Which solvable potential comes closest to an attractive power law?

In the continuum in three dimensions, H = −∇² + V(r) (ħ = 1, mass ½), with V(r) = −1/r^(1/3). With n radial nodes, bound the levels (n = 0, ℓ = 0), (n = 0, ℓ = 1), (n = 1, ℓ = 1) and (n = 2, ℓ = 0) by pointwise comparison with solvable potentials. Errors, in brackets, are relative to the binding energy.

Bounds are rounded outwards (lower ones down, upper ones up). Errors and the gap come from the printed numbers.

Let U be V plus the centrifugal term. If U − W ≥ c everywhere, min–max puts each level above c plus W's level, and U − W ≤ c puts it below. Each c is proved in interval arithmetic, for rounded parameters. Only some of the forms tried are listed. On each side the last is the best, leaving aside any that barely improves on a simpler one. Errors are measured from the middle of the node count's interval.

For n = 0, ℓ = 0, U = −1/r^(1/3), and a validated node count gives −0.54975 < E < −0.54974.
- The Coulomb form, W = s(s − 1)/r² − b/r, has the level −b²/(2n + 2s)². With s = 1 and b = 0.684: W = −0.684/r and U − W ≥ −0.4654, tightest at r ≈ 2.9. Adding −(0.684/2)² ≈ −0.1170 gives E ≥ −0.583 (6.0%).
- The Pöschl–Teller form, W = α²s(s − 1)/sinh²(αr) − α²b(b + 1) sech²(αr), has the level −α²(b − s − 2n)² if b > s + 2n. With α = 0.31, s = 0.82 and b = 1.53: W = −0.01418436/sinh²(0.31r) − 0.37199349 sech²(0.31r) and U − W ≥ −0.521, tightest at r ≈ 1.1 and 4.7. Adding −(0.31·0.71)² ≈ −0.0484 gives E ≥ −0.570 (3.7%).
- From below, the search found no gain from moving s away from 1 in the Coulomb form.
- The oscillator form, W = s(s − 1)/r² + b²r², has the level b(4n + 2s + 1). With s = 1 and b = 0.0663: W = 0.00439569r² and U − W ≤ −0.694, tightest at r ≈ 4.7. Adding 0.0663·3 ≈ 0.1989 gives E ≤ −0.495 (10%).
- The trigonometric Rosen–Morse form, W = s(s − 1)α²/sin²(αr) − bα cot(αr), has the level −b²/(2n + 2s)² + α²(n + s)² inside a wall at π/α. With α = 0.2, s = 1.19 and b = 0.731: W = 0.009044/sin²(0.2r) − 0.1462 cot(0.2r) and U − W ≤ −0.50348, tightest at r ≈ 1.3 and 5.4. Adding 0.238² − (0.731/2.38)² ≈ −0.03769 gives E ≤ −0.5411 (1.6%).
- From above, the search found no gain from moving s away from 1 in the oscillator form.
The gap is 5.3%. This is how far the two best curves lie from U:
r | 0.95 | 2.1 | 3.9 | 6.5 | 9.7
probability inside r | 2% | 15% | 50% | 85% | 98%
Pöschl–Teller, below | 0.0042 | 0.0194 | 0.0036 | 0.0117 | 0.0559
trigonometric Rosen–Morse, above | 0.0071 | 0.0044 | 0.0023 | 0.0015 | 0.0324

For n = 0, ℓ = 1, U = −1/r^(1/3) + 2/r², and a validated node count gives −0.42872 < E < −0.42871.
- Coulomb, with s = 2 and b = 1.19: W = 2/r² − 1.19/r and U − W ≥ −0.3529, tightest at r ≈ 6.8. Adding −(1.19/4)² ≈ −0.0885 gives E ≥ −0.442 (3.1%).
- Pöschl–Teller, with α = 0.12, s = 1.59 and b = 3.44: W = 0.01350864/sinh²(0.12r) − 0.21993984 sech²(0.12r) and U − W ≥ −0.38316, tightest at r ≈ 3.9 and 10. Adding −(0.12·1.85)² ≈ −0.04928 gives E ≥ −0.4325 (0.88%).
- Oscillator, with s = 2 and b = 0.0328: W = 2/r² + 0.00107584r² and U − W ≤ −0.5676, tightest at r ≈ 8.7. Adding 0.0328·5 ≈ 0.1640 gives E ≤ −0.403 (6.0%).
- Pöschl–Teller, with α = 0.051, s = 2 and b = 14.5: W = 0.005202/sinh²(0.051r) − 0.58457475 sech²(0.051r) and U − W ≤ 0, tightest at r ≈ 8.2. Adding −(0.051·12.5)² ≈ −0.4064 gives E ≤ −0.406 (5.3%).
- Trigonometric Rosen–Morse, with α = 0.086, s = 2.34 and b = 1.35: W = 0.0231908976/sin²(0.086r) − 0.1161 cot(0.086r) and U − W ≤ −0.38457, tightest at r ≈ 10. Adding 0.20124² − (1.35/4.68)² ≈ −0.04271 gives E ≤ −0.4272 (0.35%).

For n = 1, ℓ = 1, U = −1/r^(1/3) + 2/r², and a validated node count gives −0.35331 < E < −0.35330.
- Coulomb, with s = 2 and b = 1.64: W = 2/r² − 1.64/r and U − W ≥ −0.3006, tightest at r ≈ 11. Adding −(1.64/6)² ≈ −0.0747 gives E ≥ −0.376 (6.4%).
- Pöschl–Teller, with α = 0.084, s = 1.49 and b = 5.36: W = 0.0051515856/sinh²(0.084r) − 0.2405362176 sech²(0.084r) and U − W ≥ −0.33399, tightest at r ≈ 3.9 and 18. Adding −(0.084·1.87)² ≈ −0.02467 gives E ≥ −0.3587 (1.5%).
- Oscillator, with s = 2 and b = 0.0141: W = 2/r² + 0.00019881r² and U − W ≤ −0.4459, tightest at r ≈ 18. Adding 0.0141·9 ≈ 0.1269 gives E ≤ −0.319 (9.7%).
- Trigonometric Rosen–Morse, with α = 0.059, s = 2.47 and b = 1.62: W = 0.0126391629/sin²(0.059r) − 0.09558 cot(0.059r) and U − W ≤ −0.33863, tightest at r ≈ 4.1 and 19. Adding 0.20473² − (1.62/6.94)² ≈ −0.01257 gives E ≤ −0.3512 (0.60%).

For n = 2, ℓ = 0, U = −1/r^(1/3), and a validated node count gives −0.33816 < E < −0.33815.
- Coulomb, with s = 1 and b = 1.64: W = −1.64/r and U − W ≥ −0.3006, tightest at r ≈ 11. Adding −(1.64/6)² ≈ −0.0747 gives E ≥ −0.376 (11%).
- Pöschl–Teller, with α = 0.11, s = 0.69 and b = 5.64: W = −0.00258819/sinh²(0.11r) − 0.45314016 sech²(0.11r) and U − W ≥ −0.3481, tightest at r ≈ 1.2 and 18. Adding −(0.11·0.95)² ≈ −0.01092 gives E ≥ −0.360 (6.5%).
- Oscillator, with s = 1 and b = 0.0107: W = 0.00011449r² and U − W ≤ −0.4121, tightest at r ≈ 23. Adding 0.0107·11 ≈ 0.1177 gives E ≤ −0.294 (13%).
- Trigonometric Rosen–Morse, with α = 0.063, s = 1.56 and b = 1.34: W = 0.0034673184/sin²(0.063r) − 0.08442 cot(0.063r) and U − W ≤ −0.34469, tightest at r ≈ 2.3 and 22. Adding 0.22428² − (1.34/7.12)² ≈ 0.01488 gives E ≤ −0.3298 (2.5%).

By these comparisons, the step from (n = 1, ℓ = 1) up to (n = 2, ℓ = 0) is between −0.009 and 0.029, which leaves their order open.